Bounds on ground-state correlations in the ionic Hubbard model on the two-leg ladder at n = 1

Spin-½ electrons move on an infinite one-dimensional lattice with sites A, B, C and D in each cell. Each cell's bonds, with the far end's cell offset in brackets, are of two types:
  α (legs): A–C, B–D, C–A(1), D–B(1), with t = 1
  β (rungs): A–B, C–D, with t = 2
Each site has three bonds.

  H = −Σ_bonds t T_ij + Σ_sites [(U/2) q_i² + ε q_i],

with T_ij = Σ_σ (c†_iσ c_jσ + h.c.) and q_i = n_i − 1. Here U = 16; ε = −3 on A and D; ε = 3 on B and C. There is n = 1 electron per site, and e is the ground-state energy per site. What can be proved about ⟨q(A0)⟩ and ⟨S(A0)·S(B0)⟩, with S_i the spin at i, and about other local means, in any ground state averaged over the translations and point symmetries of H? Sites are named by position, so B1 is site B of cell 1.

Bounds and proved ranges are rounded outwards (lower ends down, upper ends up), and a tiny safety margin can shift even round values. Percentages and ratios come from the printed numbers.

Averaging also over spin rotations and the particle–hole symmetry changes none of the means bounded here. The state's expectation values (moments) have the given density, and obey four more kinds of constraint. Minimizing and maximizing a mean over all symmetric moments that do so is a semidefinite program, whose dual certifies the range.

Positivity: ⟨O†O⟩ ≥ 0 for every O on one bond, and for all linear combinations of the following. Operators are taken from windows: those of radius 0 to 4, counted in bonds, around the sites A0 C0 hold 2, 6, 10, 14 and 18 sites. The largest supplies c_i; b_i. That of radius 1 supplies S_i; {n_i, n_i²}; c_i c_i; c†_i c_j; c_i c_j; q_i c_j; S_i c_j; c†_i c_j c_j; S_i S_j; S_i c_l. Here a pair i, j is a bond; l is two bonds from i; b_iσ = (2n_i,−σ − 1)c_iσ. Adjoints and all spin components are included. Positivity is also imposed for all O on the sites A0 B0 C0 D0. These involve 823 moments and give e ≥ −0.6018.

Energy: a ground state lies below every trial state. Uncorrelated sites, filled at random so as to minimize just the on-site terms, have energy 0. A Hartree–Fock state (local spins up to 0.47, hardly any net spin) gives e ≤ −0.4144. Matrix-product states of bond dimension 16 and 40 give e ≤ −0.5889 and −0.5898. So the moments' energy is held below −0.5898.

Stationarity: ⟨[H, O]⟩ = 0 for every number-conserving O. A search among O of low degree gave 32 independent equations with no new moments, raising the bound to −0.6006. Of four simple examples, the three most violated without stationarity follow. We write P_ij = c†_i↑ c†_i↓ c_j↓ c_j↑ + h.c., X_ij = Σ_σ (c†_iσ c_jσ + h.c.)(n_i,−σ − ½), Y_ij = Σ_σ (c†_iσ c_jσ + h.c.)(n_i,−σ − n_j,−σ)², S_ij = ½ c†_i σ c_j + h.c. (σ being the Pauli matrices) and R_kij = c†_k↑ c†_k↓ (c_i↓ c_j↑ + c_j↓ c_i↑) + h.c.
O = Σ_σ c†_iσ c_jσ − h.c., with i = B0, j = A0, gives after merging equivalent terms
  −4⟨q(A0)⟩ + 4⟨q(B0)⟩ + 6⟨T(A0,B0)⟩ − 16⟨X(A0,B0)⟩ + 16⟨X(B0,A0)⟩ − 2⟨T(A0,D0)⟩ + 2⟨T(B0,C0)⟩ = 0.
From the best trial state's unrounded means these terms are about −0.1822, −0.1822, 5.5325, −2.5269, −2.5269, −0.0571 and −0.0571, with sum 0.0001. Without stationarity, the moments found at the lowest and highest ⟨q(A0)⟩ make it 2.00 and −1.82.
O = Σ_σ c†_iσ c_jσ − h.c., with i = C1, j = A1, gives after merging equivalent terms
  −2⟨q(A1)⟩ + 2⟨q(B1)⟩ + 6⟨T(A1,C1)⟩ − 16⟨X(A1,C1)⟩ + 16⟨X(C1,A1)⟩ − 2⟨T(A1,D1)⟩ + 2⟨T(B1,C1)⟩ − ⟨T(A1,A2)⟩ + ⟨T(C0,C1)⟩ = 0.
From the best trial state's unrounded means these terms are about −0.09110, −0.09110, 0.82332, −0.26624, −0.26624, −0.05714, −0.05714, 0.00288 and 0.00288, with sum 0.00012. Without stationarity, the moments found at the lowest and highest ⟨q(A0)⟩ make it 0.45 and −0.33.
O = Σ_σ (n_i,−σ − ½) c†_iσ c_jσ − h.c., with i = B0, j = A0, gives after merging equivalent terms
  −2 + 4⟨q(B0)²⟩ − 2⟨q(A0) q(B0)⟩ + 8⟨S(A0)·S(B0)⟩ + 4⟨P(A0,B0)⟩ + 6⟨X(B0,A0)⟩ + 8⟨Y(A0,B0)⟩ + 2⟨X(B0,C0)⟩ − ⟨q(B0) T(A0,D0)⟩ + 4⟨S(B0)·S(A0,D0)⟩ + 2⟨R(B0,A0,D0)⟩ = 0.
From the best trial state's unrounded means these terms are about −2.00000, 0.30308, 0.13300, −5.31752, 0.20992, −0.94758, 7.37632, 0.06450, 0.03312, 0.08984 and 0.05530, with sum −0.00002. Without stationarity, the moments found at the lowest and highest ⟨q(A0)⟩ make it −0.22 and 0.38.

Stability: the state is a ground state of H − μN for some chemical potential μ, so ⟨O†[H − μN, O]⟩ ≥ 0. This is imposed for linear combinations of one-site operators from the window of radius 1. Particle–hole symmetry allows μ = 0, so they may add or remove particles. For Hermitian O it is the sum rule ⟨[O, [H, O]]⟩ ≥ 0:
  O = q(A0) gives 2⟨T(A0,B0)⟩ + 2⟨T(A0,C0)⟩ ≥ 0.

The table has the proved ranges as constraints are added, and then as some are weakened again.
constraints | ⟨q(A0)⟩ | ⟨S(A0)·S(B0)⟩ | seconds
single bonds and energy | −0.1885 to 0.4894 | −0.746 to 0.231 | 0.1
positivity and energy | 0.0248 to 0.0700 | −0.692 to −0.542 | 7
+ stationarity | 0.0439 to 0.0502 | −0.686 to −0.556 | 7
+ stability | 0.0439 to 0.0502 | −0.686 to −0.556 | 7
all four, with the mean-field ceiling −0.4144 | 0.0257 to 0.0796 | −0.691 to −0.074 | 8
no energy ceiling | −0.0001 to 0.0898 | −0.691 to 0.250 | 7
no energy ceiling and no stability | −0.9741 to 0.8798 | −0.691 to 0.250 | 6
For ⟨q(A0)⟩, stationarity narrows the range by 86%. With no ceiling it is 14 times as wide, and there stability cuts 95% of the range. For ⟨S(A0)·S(B0)⟩, stationarity narrows the range by 13%. With no ceiling it is 7.2 times as wide.

With all constraints, the proved ranges are these, beside uncertified values.
mean | bonds apart | proved range | best trial state | mean field
⟨q(A0)⟩ | 0 | 0.0439 to 0.0502 | 0.0456 | 0.0351
⟨T(A0,B0)⟩ | 1 | 0.811 to 0.948 | 0.922 | 0.539
⟨T(A0,C0)⟩ | 1 | 0.114 to 0.264 | 0.137 | 0.253
⟨S(A0)·S(B0)⟩ | 1 | −0.686 to −0.556 | −0.665 | −0.247
⟨S(A0)·S(C0)⟩ | 1 | −0.234 to −0.020 | −0.090 | −0.226
⟨q(A0) q(C0)⟩ | 1 | −0.017 to −0.001 | −0.006 | −0.010
⟨q(A0) q(B0)⟩ | 1 | −0.071 to −0.056 | −0.066 | −0.041
⟨P(A0,C0)⟩ | 1 | 0.0009 to 0.0093 | 0.0034 | 0.0074
⟨P(A0,B0)⟩ | 1 | 0.0453 to 0.0545 | 0.0525 | 0.0329

The sign of the spin correlation is antiferromagnetic for ⟨S(A0)·S(B0)⟩ and ⟨S(A0)·S(C0)⟩. The ranges prove, for instance, ⟨T(A0,B0)⟩ > ⟨T(A0,C0)⟩, ⟨S(A0)·S(C0)⟩ > ⟨S(A0)·S(B0)⟩, ⟨q(A0) q(C0)⟩ > ⟨q(A0) q(B0)⟩ and ⟨P(A0,B0)⟩ > ⟨P(A0,C0)⟩. They exclude the mean-field value of ⟨q(A0)⟩, ⟨T(A0,B0)⟩, ⟨S(A0)·S(B0)⟩, ⟨q(A0) q(B0)⟩ and ⟨P(A0,B0)⟩. The energy itself is known to 1.8% of the 0.5898 gained over the uncorrelated sites: −0.6006 ≤ e ≤ −0.5898.